The lowest ²F° level of Ar¹⁵⁺, by projecting the repulsion

Ar¹⁵⁺ has three electrons around a clamped point nucleus of charge Z = 18. In the continuum, H = Σᵢ(pᵢ²/2 − 18/rᵢ) + Σᵢ<ⱼ 1/rᵢⱼ hartree. The sector ²F° has spin 1/2, L = 3 and odd parity, with multiplets at E₁ ≤ E₂ ≤ …. Enclose E₁.

Bounds and ranges are rounded outwards (lower ends down, upper ends up), with the blocks' levels rounded down. The shares kept and each step's gap come from the printed numbers.

Without repulsion the orbitals lie at −162/n², and ²F° begins with 1s²4f at −334.125; 1s²5f at −330.48. So E₁ ≥ −334.125. As Z → ∞ the lowest level becomes 1s²4f. The hydrogenic Slater integrals of 1s²4f, in units of Z, are F⁰ = 5/8 for 1s²; F⁰ = 122069/1953125, G³ = 704/48828125 for 1s4f.

For a projector P on pair functions, Cauchy–Schwarz gives 1/r₁₂ ≥ P(P r₁₂ P)⁻¹P (Bazley). With a single function this replaces ⟨1/r₁₂⟩ by 1/⟨r₁₂⟩. At Z = 18 the three pairs of 1s²4f ²F° are:
pair | number | ⟨1/r₁₂⟩ | ⟨r₁₂⟩ | share kept
1s² ¹S | 1 | F⁰ = 11.25 | 0.1215 | 73%
1s4f ³F° | 3/2 | F⁰ − G³/7 = 1.125 | 1.003 | 89%
1s4f ¹F° | 1/2 | F⁰ + G³/7 = 1.125 | 1.003 | 89%
Summed over pairs, that keeps 10.2 of a repulsion of 13.5.

Let P cover all pairs from 1s, 4f, so that an electron outside this set feels no repulsion. Lower all omitted orbitals of each l to the first of them, written for instance ≥5f (Fox). This comparison Hamiltonian splits into blocks. The inner block, with all three in the set, has three states, starting at −323.904. The others have infinitely degenerate levels. Here are the lowest few, one for each symmetry of the core, which is named by its largest component:
1s² ¹S + ≥5f: −315.772 − 162/25 ≥ −322.252
1s + ≥2p, ≥3d: −162.000 − 162/4 − 162/9 ≥ −220.500
No such block undercuts −323.904, so E₁ ≥ −323.904.

Next we add hydrogenic shells or compact orbitals r^(l+j) exp(−36r), j = 0, 1, …, whose one-electron levels are also replaced by lower bounds. Compact (1,1) means one s and one p in all. At each step E₁ lies above the lesser of the two block columns, and below full CI in the same orbitals, all verified in interval arithmetic. Gaps are relative to 13.228, the best CI energy's rise above −334.125, and times leave out the integrals and the other moves.
step | added | states | inner block's lowest level | lowest other block | CI | gap | seconds | other moves tried, and their gaps
1 | 1s, 4f | 3 | −323.904 | ¹S + ≥5f at −322.252 | −320.625 | 25% | 0.04 | –
2 | compact (1,1) | 12 | −321.856 | ¹S + ≥5f at −320.204 | −320.691 | 8.8% | 0.02 | 5f: 24%
3 | compact (2,2,1) | 60 | −321.429 | ¹S + ≥5f at −319.777 | −320.757 | 5.1% | 0.04 | 5f: 7.6%
4 | 5f | 126 | −321.371 | ¹S + ≥6f at −317.797 | −320.856 | 3.9% | 0.06 | compact (3,3,2,1): 4.0%
5 | compact (3,3,2,1) | 472 | −321.249 | ¹S + ≥6f at −317.676 | −320.875 | 2.8% | 0.1 | 6f: 3.7%
6 | compact (5,4,3,2) | 1272 | −321.189 | ¹S + ≥6f at −317.617 | −320.879 | 2.3% | 0.1 | 6f: 2.6%
7 | compact (7,6,5,4,3) | 6968 | −321.117 | ¹S + ≥6f at −317.552 | −320.881 | 1.8% | 0.7 | 6f: 2.1%
8 | 6f | 8136 | −321.101 | ¹S + ≥7f at −316.359 | −320.892 | 1.6% | 0.8 | –
9 | 7f | 9438 | −321.094 | ¹S + ≥8f at −315.584 | −320.895 | 1.5% | 0.9 | –
10 | 8f | 10888 | −321.090 | ¹S + ≥9f at −315.052 | −320.897 | 1.5% | 1.1 | –
Thus −321.090 ≤ E₁ ≤ −320.897, from step 10.

These diagnostics are uncertified, and use unrounded values. The last CI state's repulsion of 12.9 comes mainly from the pair symmetries below. The fourth column is the share that the projection misses in each step's own CI state. The last is how far the lowest inner level, whichever state that then is, falls if this symmetry's repulsion is dropped.
symmetry | pairs | repulsion | missed at steps 1–10 | fall
¹S | 1.00 | 10.9 | 27%, 6.6%, 3.4%, 3.4%, 2.4%, 1.9%, 1.3%, 1.3%, 1.3%, 1.3% | 10.9
³F° | 1.50 | 1.51 | 11%, 11%, 11%, 4.4%, 4.4%, 4.2%, 3.5%, 2.5%, 2.0%, 1.8% | 1.55
¹F° | 0.50 | 0.502 | 11%, 11%, 11%, 4.5%, 4.4%, 4.2%, 3.5%, 2.5%, 2.0%, 1.8% | 0.504
In all 0.18 is missed, 80% of it in ¹S pairs, against a last gap of 0.193. Traces aside, the CI state (in brackets, the inner block's) has 2.000 (2.000) s and 1.000 (1.000) f electrons, and in unscreened orbitals it includes 96.8% (97.5%) 1s²4f and 2.8% (2.2%) 1s²5f.

The ²F° continuum starts at the lowest ¹S level of Ar¹⁶⁺, which a separate calculation puts in [−312.91, −312.90]. So E₁ is bound by 7.98 to 8.19 hartree (217.1 to 222.9 eV). With the inner block's next level in place of its lowest, the lower bound on E₂ first clears −320.897 at step 2, with −320.204, and reaches −318.216 at step 10, which proves E₂ − E₁ ≥ 2.681.

Beyond first order, Δ = E₁ + (33/32)Z² − 0.75000Z lies in [−0.465, −0.272]. Projection and CI at other charges give:
Si¹¹⁺, Z = 14 (1s, 4f–7f + 25 compact): E₁ in [−192.042, −191.898], Δ in [−0.417, −0.273]
Fe²³⁺, Z = 26 (1s, 4f–8f + 25 compact): E₁ in [−678.191, −677.895], Δ in [−0.566, −0.270]